Ground-state energy of a 3:1 mixture of point ions with Z = 1 and 8 in 3 dimensions

Classical point ions of the species P and Q, with charges Z = 1 and 8, fill space in the proportions 3:1. The pair energy is Z_i Z_j/r. A rigid background of charge density −1 neutralizes them, so a formula unit takes the volume 11. Bound E₀, the infimum of the energy per formula unit P₃Q over all periodic arrangements, with any cell.

Bounds are rounded outwards (lower ones down, upper ones up). Gaps and other differences come from the printed bounds.

Spread each charge over a ball of radius a. That can only lower the repulsions, and the smeared system's field energy is nonnegative. Undoing the self-energy and the change in the background's attraction leaves −3Z²/(5a) − 2πZa²/5 per particle (Onsager, Lieb and Narnhofer). With one radius for all, the best volume is ΣZ²/ΣZ = 67/11, so a = 1.133 and E₀ ≥ −53.23 (bounds use the unrounded a). It's better to let each cover just the background that it neutralizes, which gives −0.9Z²/a:
species | a | bound per particle | number
P | 0.62035 | −1.45080 | 3
Q | 1.2407 | −46.42537 | 1
The sum is E₀ ≥ −50.778.

Neutral crystals can coexist as thick slabs, and their energies add. The table gives Ewald energies per particle. It has the pure crystals and the best compounds tried (overall or for this composition), whose free parameters are tuned within a range.
formula | structure type | if unmixed | change | value, at most
P | bcc | – | – | −1.44423
Q | bcc | – | – | −46.21538
PQ | rock salt | −23.82981 | −0.054 | −23.88391
PQ | NiAs (c/a = 1.63) | −23.82981 | −0.052 | −23.88212
P₂Q | AlB₂ (c/a = 0.98) | −16.36795 | −0.040 | −16.40793
P₃Q | BiF₃ | −12.63702 | 0.044 | −12.59332
P₃Q | Cr₃Si | −12.63702 | 0.055 | −12.58249
P₃Q | AuCu₃ | −12.63702 | 0.18 | −12.45262
P₆Q | CaB₆ | −7.84011 | −0.0090 | −7.84908
P₁₃Q | NaZn₁₃ | −4.64217 | −0.0039 | −4.64603
The lowest combination with the right composition is P + P₂Q, with E ≤ −50.6680. Here P₂Q is P6/mmm with a = 2.272 and c/a = 0.984, Q at (0, 0, 0), P at (1/3, 2/3, 1/2). This state is 0.1100 above the better smearing bound. Overlaps account (from unrounded values) for 1.9% (P–P), 5.3% (P–Q) and 17.7% (Q–Q), and field energy for the rest.

More generally, replace each pair energy by a smooth h_ij(r) that is no larger. If the matrix of Fourier transforms ĥ_ij(k) is positive semidefinite, the sum of h over all pairs and self-pairs is a sum of squares over k, so keeping k = 0 alone gives E₀ ≥ [Σ n_i n_j ∫(h_ij − v_ij)/11 − Σ n_i h_ii(0)]/2, where n = 3, 1 and v_ij is the true pair energy. A semidefinite program takes h_ij as a Gaussian-smoothed pair energy plus a polynomial in r² times a Gaussian, and interval arithmetic verifies it. Its dual is the relaxed optimum, a set of neighbour shells (uncertified, and counted only above 0.02 neighbours) that no crystal need have. The uniform balls aren't among these functions, which is why a low degree can do worse. The table has the nearest shell of each kind of pair. Gaps are relative to the size of the upper bound.
method | P around P | Q around P | Q around Q | lower bound | gap | seconds (per Gaussian width)
one radius | – | – | – | −53.23 | 5.1% | –
own radii | – | – | – | −50.778 | 0.22% | –
degree 3 | 14.7 at 1.18 | 0.91 at 1.84 | 250 at 2.93 | −51.189 | 1.0% | 0.7
degree 7 | 4.9 at 1.16 | 4.97 at 1.74 | 8.57 at 2.33 | −50.7565 | 0.17% | 0.8
degree 15 | 3.92 at 1.13 | 5.04 at 1.73 | 8.09 at 2.33 | −50.7264 | 0.12% | 1.7
degree 25 | 3.91 at 1.13 | 5.04 at 1.73 | 8.08 at 2.32 | −50.7259 | 0.11% | 3.8
So −50.7259 ≤ E₀ ≤ −50.6680. For comparison, P has 8 P around P at 1.09; P₂Q has 3 P around P at 1.31, 6 Q around P at 1.72 and 2 Q around Q at 2.24.

Do the species mix? For one species with Z = 1 at density 1, the same method proves an energy ε of at least −1.448107 per particle. By scaling, a fully separated state, whatever its crystals, has E ≥ Σ n Z^(5/3) ε ≥ −50.6838, and the pure crystals above give E ≤ −50.5480. No trial state here is below −50.6838, so the bounds only show that mixing saves at most 0.1779 per formula unit.